A moment bootstrap for the Hubbard model on the star lattice at n = 7/6

Spin-½ electrons move on an infinite two-dimensional lattice with sites A, B, C, D, E and F in each cell. Each cell's bonds, with the far end's cell offset in brackets, are of two types:
  α (in triangles): A–B, A–C, B–C, D–E, D–F, E–F, with t = 1
  β (between triangles): A–D, E–B(1,0), F–C(0,1), with t = 0.5
Each site has three bonds.

  H = −Σ_bonds t T_ij + Σ_sites U d_i,

with T_ij = Σ_σ (c†_iσ c_jσ + h.c.), n_i = n_i↑ + n_i↓ and d_i = n_i↑ n_i↓. Here U = 4. There are n = 7/6 electrons per site, or 7 per cell, and e is the ground-state energy per site. Which families of operators raise the lower bound on e most?

Bounds on e are rounded outwards (lower ones down, upper ones up). Gaps and percentages come from the rounded bounds.

For any operators O_a, the matrix ⟨O_a† O_b⟩ is positive semidefinite. The expectation values (moments) of a ground state averaged over the symmetries of H obey this. So the least energy of all symmetric moments that do, and that have the given density, is a lower bound, which a sum of squares certifies. Sites are named by position, so B10 is site B of cell (1,0). The equation of motion
  [c↑(A00), H] = 4 n↓(A00) c↑(A00) − [c↑(B00) + c↑(C00)] − 0.5 c↑(D00)
suggests which O to try.

Positive density matrices on single bonds, kept throughout, give e ≥ −0.8784. At that optimum the amplitudes g = ⟨c†_i↑ c_j↑⟩ around a site have Σg² = 3 × 0.393² ≈ 0.463, above Pauli's limit ⟨n↑⟩(1 − ⟨n↑⟩) = 0.583 × 0.417 ≈ 0.243. Operators are taken from windows: those of radius 0 to 3, counted in bonds, around the sites A00 B00 hold 2, 5, 10 and 16 sites. Taking as O every c_i and c†_i in the largest window gives −0.3287. That optimum has Σg² = 2 × 0.2083² + 0.2324² ≈ 0.141. The site is empty, spin up, spin down or doubly occupied with probabilities 0.0176, 0.39905, 0.39905 and 0.1843, for which Cauchy–Schwarz allows 0.39905(√0.0176 + √0.1843)² ≈ 0.126, so no state has these moments. Adding b_iσ = (2n_i,−σ − 1)c_iσ gives −0.1386. With windows of radius 0, 1, 2 and 3 this bound is −0.8784, −0.1795, −0.1421 and −0.1386.

Upper bounds come from trial states. Uncorrelated sites, filled at random so as to minimize just the on-site terms, have energy 2/3. A Hartree–Fock state in a doubled cell (local spins up to 0.40, hardly any net spin, densities that differ by up to 0.27 on equivalent sites) gives e ≤ 0.0917. Separate strips holding 8/9 of the bonds, in matrix-product states of bond dimension 120, give e ≤ 0.0313. A gap is the distance from a lower bound to 0.0313, relative to the energy 2/3 − 0.0313 ≈ 0.6354 gained over the uncorrelated sites.

Each round now tries every remaining family and keeps the best. One-site operators fill the window of radius 3, and the others that of radius 2, which has 12 bonds. Here a pair i, j is a bond; a triple i, j, k is any three connected sites; ñ_i = n_i − 1; S is the spin. Adjoints and all spin components are included. The 4-site ρ is the density matrix of the sites A00 B00 C00 D00. A ground state also has ⟨[H, O]⟩ = 0, which is tried for number-conserving O of low degree whose equation needs no new moments. Trials above a size limit were skipped. Each entry is the rise of the rounded lower bound, in percent of the distance 0.1699 from −0.1386 to the upper bound, and 0 stands for anything under 0.05.
family | new moments at first | round 1 | round 2 | round 3 | round 4 | round 5
{n_i, n_i², S_i, c†_i c_j} | 219 | 4.4 | 0.2 | 0 | 0 | 0
{c_i c_i, c_i c_j} | 77 | 1.0 | 0 | 0 | 0 | 0
ñ_i c_j | 160 | 4.6 | 6.1 | 2.1 | 1.2 | kept
S_i c_j | 210 | 37.7 | kept | kept | kept | kept
c†_i c_j c_j | 160 | 0.3 | 2.3 | 1.9 | 1.1 | not tried
S_i S_j | 47 | 0.6 | 0 | 0 | 0 | 0
ñ_i ñ_j | 18 | 0 | 0 | 0 | 0 | 0
S_i b_j | 210 | 6.8 | 8.7 | 4.2 | kept | kept
ñ_i b_j | 160 | 4.8 | 0.8 | 0.7 | 0.6 | not tried
c†_i c_j c_k | 971 | 5.1 | not tried | not tried | not tried | not tried
4-site ρ | 464 | 36.0 | 10.1 | kept | kept | kept
⟨[H, O]⟩ = 0 | 0 | 0.1 | 0.2 | 0.2 | 0.1 | 0.5
Once S_i c_j is in, the gain from c†_i c_j c_j grows from 0.3% to 2.3%. Most of what 4-site ρ offered in round 1 is also supplied by S_i c_j.

In the ladder each row adds to those above it. The last columns are some uncertified means at one optimum. Sums and limits use their unrounded values.
added | moments | largest matrix | seconds for this solve alone | lower bound | gap | d_i | T_ij on α | T_ij on β | S_i·S_j on α | S_i·S_j on β | Σg² | its Cauchy–Schwarz limit
bonds only | 18 | 4 | <0.1 | −0.8784 | 143% | 0.271 | 1.571 | 1.571 | −0.343 | −0.343 | 0.463 | 0.223
c_i | 35 | 16 | <0.1 | −0.3287 | 57% | 0.184 | 0.833 | 0.930 | −0.438 | −0.474 | 0.141 | 0.126
b_i | 77 | 32 | <0.1 | −0.1386 | 27% | 0.207 | 0.758 | 0.835 | −0.397 | −0.365 | 0.115 | 0.162
S_i c_j | 287 | 56 | 0.2 | −0.0746 | 17% | 0.212 | 0.717 | 0.822 | −0.108 | −0.275 | 0.106 | 0.168
4-site ρ | 729 | 56 | 1 | −0.0574 | 14% | 0.216 | 0.700 | 0.889 | −0.070 | −0.278 | 0.111 | 0.173
S_i b_j | 1081 | 80 | 2 | −0.0502 | 13% | 0.218 | 0.701 | 0.887 | −0.070 | −0.273 | 0.111 | 0.176
ñ_i c_j | 1385 | 104 | 4 | −0.0482 | 13% | 0.218 | 0.699 | 0.887 | −0.068 | −0.282 | 0.110 | 0.176
⟨[H, O]⟩ = 0 | 1385 | 104 | 5 | −0.0473 | 12% | 0.219 | 0.699 | 0.893 | −0.068 | −0.287 | 0.111 | 0.177
A spin with three neighbours has Σ_j S_i·S_j ≥ −1.25. In the row 'b_i', a site holds a spin with probability 0.753, which allows −0.941, yet the sum is −1.158. The later rows respect this to 0.01.

From the bound −0.0473 after round 5, leaving out c_i costs 0.0351; b_i costs 0.0205; S_i c_j costs 0.0191; 4-site ρ costs 0.0093; S_i b_j costs 0.0057; ñ_i c_j costs 0.0027; ⟨[H, O]⟩ = 0 costs 0.0009.

The gap 0.0786 of the best bound splits among the terms of H by the difference of their uncertified means:
term | coefficient per site | mean in the bound | in the best trial state | part of the gap
d_i | 4 | 0.219 | 0.216 | −0.012
T_ij on α bonds | −1 | 0.699 | 0.695 | 0.004
T_ij on β bonds | −0.25 | 0.893 | 0.544 | 0.087

Result: −0.0473 ≤ e ≤ 0.0313, a gap of 12%. The best mean-field energy found, 0.0917, is too high by 0.0604 to 0.1390.